Onsager's bound for 48 line charges in a round harmonic trap

48 classical line charges (or point vortices) move in a plane: 6 of kind A (charge q = 1, stiffness s = 1), 30 of kind B (charge q = 1, stiffness s = 2) and 12 of kind C (charge q = 1, stiffness s = 8). A pair at distance r has the energy −qq′ ln r, and the trap gives each particle qsρ²/2, where ρ is its distance from the centre. A charge 10 of the same sign is fixed at the centre. Enclose the lowest energy E₀.

Bounds are rounded outwards (lower ones down, upper ones up). Percentage gaps come from the printed bounds.

Onsager's idea is to smear each charge over a disc of radius a. By Newton's theorem that can only lower the repulsions, and it adds the self-energy q²(1/8 − ½ ln a). The result is a charged fluid, whose energy is convex in its density, so it can't lie below the fluid's equilibrium.

The fluid. A layer that encloses the charge y balances at ρ² = y/s, and adds (y/2)(1 − ln(y/s)) per unit charge, whose integral is y²(3/8 − ¼ ln(y/s)). Stiffer kinds lie inside, with empty gaps between them.
kind | y | ρ | energy
C | 10 to 22 | 1.118 to 1.658 | 27.17
B | 22 to 52 | 3.317 to 5.099 | −1079.83
A | 52 to 58 | 7.211 to 7.616 | −496.29
The total is −1548.95.

Smearing also raises a particle's trap energy by (1/4)qsa². The two costs are least at a² = q/s, when the disc has the fluid's density, and then total q²(3/8 − ½ ln a). The table uses the unrounded a.
kind | a | cost each | cost in all
A | 1 | 0.375 | 2.25
B | 0.7071 | 0.54829 | 16.45
C | 0.3536 | 0.89486 | 10.74
Subtracting 29.44 gives E₀ ≥ −1578.39.

The best of 300 numerical descents gives −1578.39 ≤ E₀ ≤ −1574.59. Its particles lie at these ρ:
kind | fluid | crystal | 2a | median distance to the nearest particle of any kind
A | 7.21–7.62 | 6 at 7.38 | 2.00 | 2.87
B | 3.32–5.10 | 15 at 3.83–3.90, 15 at 4.59–4.70 | 1.41 | 1.17
C | 1.12–1.66 | 12 at 1.39 | 0.71 | 0.72

Overlapping discs account for 1.7% of the gap (uncertified, from unrounded values): 30 BB pairs within 1.41, the closest at 1.15. The rest is the smeared crystal's energy above the fluid's. Relative to Σq² = 48, the gap is 7.9%. Other shapes, each at its best size, do no better:
smearing | lower bound | gap
hollow rings | −1580.70 | 13%
Gaussian clouds | −1579.31 | 9.8%
discs of one radius, 0.544 | −1581.55 | 15%